Sturmian bounds for H₈⁷⁺ as a piece of the face-centred cubic lattice

Nuclei 1–8, each of charge 1, are fixed at (0,0,1), (0,1,0), (0,2,1), (1,0,0), (1,2,0), (2,0,1), (2,1,0) and (2,2,1), in units of 1.5/√2. An electron in ℝ³, at distances r₁, …, r₈ from them, has H = −½Δ − 1/r₁ − … − 1/r₈ in atomic units. We enclose its ground energy E.

Bounds are rounded outwards (lower ones down, upper ones up), and the ratios Mv/v up for E's lower bound and down for its upper one. Gaps and percentages of −E come from the printed bounds.

The point group C₄v makes the sites within {1,3,6,8} and {2,4,5,7} equivalent. The table gives the distances Rᵢⱼ, the potential of the other charges Zⱼ, and ⟨H⟩ (rounded up) in each nucleus's own 1s orbital. Distances, overlaps and matrices are shown rounded, but used unrounded.
site | to 1 | to 2 | to 3 | to 4 | to 5 | to 6 | to 7 | to 8 | Σ Zⱼ/Rᵢⱼ | 1s energy
1 | 0 | 1.5 | 2.12 | 1.5 | 2.60 | 2.12 | 2.60 | 3 | 3.38 | −3.65
2 | 1.5 | 0 | 1.5 | 1.5 | 1.5 | 2.60 | 2.12 | 2.60 | 3.91 | −4.03
Site 2 gives E ≤ −4.03, and merging all 8 units of charge gives E ≥ −32.

In the inner product of −½Δ + k²/2, k/rᵢ = Σₙ Pᵢₙ/n, where Pᵢₙ projects on the n² Sturmians of shell n about site i (hydrogen orbitals, all with exponent k). So H ≥ −k²/2 exactly when K = Σ ZᵢPᵢₙ/n is at most k (Birman–Schwinger). Past shell N, replacing 1/n by 1/(N+1) raises K and gives a lower bound on E, while replacing it by 0 gives an upper bound. As Σₙ Pᵢₙ = 1, either leaves a finite matrix.

For N = 1, K ≤ 4 + ½Σ ZᵢPᵢ₁, and that sum's nonzero eigenvalues are those of Mᵢⱼ = S(Rᵢⱼ)Zⱼ, with the overlap S(R) = (1+kR)e^(−kR). For a positive v, the top one lies between the least and greatest (Mv)ᵢ/vᵢ (Collatz–Wielandt). At k = 4.6, S(1.5) = 0.0080, S(2.12) = 0.00062 and the rest are under 0.0005. With v = 1 the greatest ratio is 1.033. So K ≤ 4 + 1.033/2 ≤ 4.6, and E ≥ −10.58.
For the upper bound, K ≥ Σ ZᵢPᵢ₁. At k = 1.9, S(1.5) = 0.223, S(2.12) = 0.089, S(2.60) = 0.043 and S(3) = 0.022. Here are M, with its columns summed over equivalent sites, and a v:
M | 1,3,6,8 | 2,4,5,7 | v | Mv/v
1 | 1.201 | 0.531 | 3 | 1.908
2 | 0.531 | 1.535 | 4 | 1.932
So K reaches 1.908 ≥ 1.9, and E ≤ −1.805.

More shells, with k tuned, give these bounds in interval arithmetic. Only functions invariant under C₄v are needed, as the ground state is positive.
N | functions | tail 8/(N+1) | lower | upper | gap/(−E) | time
1 | 2 | 4 | −10.2 | −1.8 | 172% | 30 ms
2 | 8 | 8/3 | −6.01 | −2.99 | 62% | 40 ms
3 | 20 | 2 | −5.11 | −4.00 | 23% | 30 ms
4 | 40 | 8/5 | −4.95 | −4.62 | 6.7% | 30 ms
6 | 112 | 8/7 | −4.907 | −4.869 | 0.78% | 50 ms
8 | 240 | 8/9 | −4.900 | −4.884 | 0.33% | 0.1 s
12 | 728 | 8/13 | −4.8954 | −4.8907 | 0.096% | 0.9 s
16 | 1632 | 8/17 | −4.8945 | −4.8925 | 0.041% | 6.0 s
17 | 1938 | 4/9 | −4.8944 | −4.8927 | 0.035% | 8.1 s
From N = 8 to 17 the gap falls like N^−3.0. The upper bound passes site 2's −4.03 by N = 4. An uncertified Ritz calculation in 380 Gaussians gives −4.8937.

A cut only misprices the weight beyond it. Here, uncertified, are the N = 17 trial state's weights ⟨Pᵢₙ⟩ in percent, the Gaussians' ⟨1/rᵢ⟩ = −∂E/∂Zᵢ, and the same derivative of the N = 2 lower bound.
site | n=1 | 2 | 3 | 4 | 5 | 6 | n>6 | ⟨1/rᵢ⟩ | at N=2
1 | 4.2 | 14.5 | 29.9 | 30.5 | 14.5 | 3.8 | 2.6 | 0.604 | 1.12
2 | 14.6 | 29.0 | 32.0 | 17.8 | 4.6 | 0.8 | 1.2 | 0.835 | 1.37
So ⟨−½Δ⟩ ≈ −4.894 + 4×0.604 + 4×0.835 ≈ 0.86. Cutting only some sites from 12 shells to 2 drops the lower bound from −4.896 to −5.437 for {1,3,6,8} (11% of −E) and −5.139 for {2,4,5,7} (5.0%).

Multiplying every length by t, at N = 12, with the nuclear repulsion U ≥ 14.57/t:
t | E | gap/(−E) | E + U at least
0.25 | [−13.5376, −13.5348] | 0.021% | 44.7
0.5 | [−8.4373, −8.4338] | 0.041% | 20.7
0.75 | [−6.1786, −6.1746] | 0.065% | 13.2
1 | [−4.8954, −4.8907] | 0.096% | 9.67
1.25 | [−4.0654, −4.0597] | 0.14% | 7.59
1.5 | [−3.4838, −3.4769] | 0.20% | 6.22
2 | [−2.723, −2.712] | 0.41% | 4.56
E rises with t (Lieb–Simon), so each row's lower bound holds out to the next, starting from −32 at t = 0. That keeps E + U above hydrogen's −0.5 for all t ≤ 2.